Handy–Bessis bounds for the potential 1/r⁶ + 1/r⁵ + 3r³ + 0.25r⁴ (four dimensions, ℓ = 1)

A particle in four dimensions has H = ½p² + V(r), with V = 1/r⁶ + 1/r⁵ + 3r³ + 0.25r⁴ and ħ = m = 1. Its angular momentum is ℓ = 1. Bound the lowest level of this sector, E₀.

Bounds, including derived ones, are rounded outwards (lower ones down, upper ones up). Widths come from the printed numbers.

The reduced radial function u obeys −0.5u″ + Uu = Eu, with U = r⁻⁶ + r⁻⁵ + 1.875r⁻² + 3r³ + 0.25r⁴, and vanishes at the origin faster than any power. The lowest state has no node, so μₜ = ∫rᵗu dr are the moments of a positive measure. For a test function h, (H − E)h = R with
  R = −0.5h″ + (0.25r⁴ + 3r³ + 1.875r⁻² + r⁻⁵ + r⁻⁶ − E)h.
At E = E₀, ∫Ru dr = 0. Taking h = rᵗ for any integer t gives
  0.25μₜ₊₄ + 3μₜ₊₃ − Eμₜ − 0.125(2t + 3)(2t − 5)μₜ₋₂ + μₜ₋₅ + μₜ₋₆ = 0
With μ₀ = 1, in terms of E, μ₁, μ₋₁, μ₂, μ₋₂, μ₃, μ₋₃, μ₄, μ₋₄ and μ₅,
  μ₋₆ = E − Eμ₁ + 1.875μ₋₁ − 1.875μ₋₂ − 3μ₃ + 2.75μ₄ + μ₋₄ + 0.25μ₅
  μ₋₇ = −E + Eμ₁ − 1.875μ₋₁ + Eμ₋₁ − 3μ₂ + 1.875μ₋₂ + 2.75μ₃ − 0.875μ₋₃ − 2.75μ₄ − μ₋₄ − 0.25μ₅
  μ₋₅ = Eμ₁ − 1.875μ₋₁ − 3μ₄ − μ₋₄ − 0.25μ₅
  μ₋₈ = E − 3μ₁ − Eμ₁ + 1.875μ₋₁ − Eμ₋₁ + 2.75μ₂ − 1.875μ₋₂ + Eμ₋₂ − 2.75μ₃ + 0.875μ₋₃ + 2.75μ₄ + 2.125μ₋₄ + 0.25μ₅

Their Hankel matrix must be positive, also when weighted by r. Where that fails, some h has R > 0, which the integral above forbids at E₀. At E = 9,
  h = r² − 6r + 11.84 − 8.3r⁻¹ + 2r⁻²
  h″ = 2 − 16.6r⁻³ + 12r⁻⁴
  R = 0.25r⁶ + 1.5r⁵ − 15.04r⁴ + 33.445r³ − 33.4r² + 60r − 105.685 + 63.45r⁻¹ + 4.2r⁻² − 6.2625r⁻³ − 7.25r⁻⁴ + 5.84r⁻⁵ + 3.54r⁻⁶ − 6.3r⁻⁷ + 2r⁻⁸
R is positive for r > 0, with minimum 0.074 at r ≈ 1.11. As h > 0 too, the local energy E + R/h exceeds E, and E₀ > 9 (Barta).
At E = 10,
  h = r³ − 5r² + 8.8r − 6.815 + 3.05r⁻¹ − r⁻² + 0.2r⁻³
  h″ = 6r − 10 + 6.1r⁻³ − 6r⁻⁴ + 2.4r⁻⁵
  R = 0.25r⁷ + 1.75r⁶ − 12.8r⁵ + 24.69625r⁴ − 29.6825r³ + 58.9r² − 92.075r + 64.375 − 14r⁻¹ − 1.778125r⁻² − 3.33125r⁻³ + 4.925r⁻⁴ + 1.16r⁻⁵ − 3.765r⁻⁶ + 2.05r⁻⁷ − 0.8r⁻⁸ + 0.2r⁻⁹
R is positive for r > 0, with minimum 0.0076 at r ≈ 1.10. Also h > 0, so E₀ > 10.
At E = 12.4,
  h = r⁴ − 8r³ + 25.83r² − 43.38r + 41.3025 − 23.186r⁻¹ + 7.61r⁻² − 1.35r⁻³ + 0.1r⁻⁴
  h″ = 12r² − 48r + 51.66 − 46.372r⁻³ + 45.66r⁻⁴ − 16.2r⁻⁵ + 2r⁻⁶
  R = 0.25r⁸ + r⁷ − 17.5425r⁶ + 66.645r⁵ − 132.214375r⁴ + 217.311r³ − 392.0725r² + 569.4045r − 493.57475 + 207.4689r⁻¹ − 23.9218125r⁻² + 14.28225r⁻³ − 27.35125r⁻⁴ + 3.49125r⁻⁵ + 17.304r⁻⁶ − 15.576r⁻⁷ + 6.26r⁻⁸ − 1.25r⁻⁹ + 0.1r⁻¹⁰
R is positive for r > 0, with minimum 0.0014 at r ≈ 1.42. Here h changes sign at r ≈ 0.508 and 1.86. Kept only where h < 0, so that hR < 0, the test function is a trial state of energy below E, so E₀ < 12.4.
The table has the best bounds found as more moments are used, each with an exactly checked h. Diagonalization guides the search for E. The interval's width is relative to the first excitation energy in this sector, E₁ − E₀ ≈ 9.42.

moments | matrix size | E₀ | width | seconds
r⁻⁶ to r⁴ | 6 | ≥ 6.9 | — | 0.04
r⁻⁷ to r⁵ | 7 | ≥ 6.9 | — | 0.05
r⁻⁸ to r⁶ | 8 | ≥ 9.5 | — | 0.07
r⁻⁹ to r⁷ | 9 | [10.7, 17.1] | 0.68 | 0.07
r⁻¹¹ to r⁹ | 11 | [11.73, 12.27] | 0.057 | 0.1
r⁻¹³ to r¹¹ | 13 | [11.808, 11.872] | 0.0068 | 0.2
r⁻¹⁵ to r¹³ | 15 | [11.8462, 11.8519] | 6.1×10⁻⁴ | 0.3
r⁻¹⁷ to r¹⁵ | 17 | [11.84980, 11.8506] | 8.5×10⁻⁵ | 0.4
r⁻²¹ to r¹⁹ | 21 | [11.8499324, 11.8499386] | 6.6×10⁻⁷ | 0.9

With moments from r⁻¹¹ to r⁹: without the matrix weighted by r, only E₀ ≥ 7.3 is found.

Let E* be the lowest level for ℓ = 2. With test functions h,
  R = −0.5h″ + (0.25r⁴ + 3r³ + 4.375r⁻² + r⁻⁵ + r⁻⁶ − E)h
  0.25μₜ₊₄ + 3μₜ₊₃ − Eμₜ − 0.125(2t + 5)(2t − 7)μₜ₋₂ + μₜ₋₅ + μₜ₋₆ = 0
  μ₋₆ = E − Eμ₁ + 4.375μ₋₁ − 4.375μ₋₂ − 3μ₃ + 2.75μ₄ + μ₋₄ + 0.25μ₅
  μ₋₇ = −E + Eμ₁ − 4.375μ₋₁ + Eμ₋₁ − 3μ₂ + 4.375μ₋₂ + 2.75μ₃ − 3.375μ₋₃ − 2.75μ₄ − μ₋₄ − 0.25μ₅
  μ₋₅ = Eμ₁ − 4.375μ₋₁ − 3μ₄ − μ₋₄ − 0.25μ₅
At E = 11.3,
  h = r² − 6r + 11.774 − 8.3r⁻¹ + 2r⁻²
  h″ = 2 − 16.6r⁻³ + 12r⁻⁴
  R = 0.25r⁶ + 1.5r⁵ − 15.0565r⁴ + 33.247r³ − 35.7r² + 73.8r − 129.6712 + 67.54r⁻¹ + 28.91125r⁻² − 27.0125r⁻³ − 2.25r⁻⁴ + 5.774r⁻⁵ + 3.474r⁻⁶ − 6.3r⁻⁷ + 2r⁻⁸
R is positive for r > 0, with minimum 0.0080 at r ≈ 1.17. Also h > 0, so E* > 11.3.
At E = 22,
  h = r³ − 11r² + 45r − 82.2 + 69.3r⁻¹ − 27r⁻² + 4r⁻³
  h″ = 6r − 22 + 138.6r⁻³ − 162r⁻⁴ + 48r⁻⁵
  R = 0.25r⁷ + 0.25r⁶ − 21.75r⁵ + 114.45r⁴ − 251.275r³ + 443.15r² − 1068.625r + 1783.275 − 1327.725r⁻¹ + 235.375r⁻² + 135.8875r⁻³ − 3.125r⁻⁴ − 43.7r⁻⁵ − 12.9r⁻⁶ + 42.3r⁻⁷ − 23r⁻⁸ + 4r⁻⁹
R is positive for r > 0, with minimum 0.20 at r ≈ 1.83. Here h changes sign at r ≈ 0.632 and 1.89, so E* < 22.
Moments from r⁻²¹ to r¹⁹ put E* in [13.846358, 13.8463674], and E* − E₀ in [1.9964194, 1.9964350].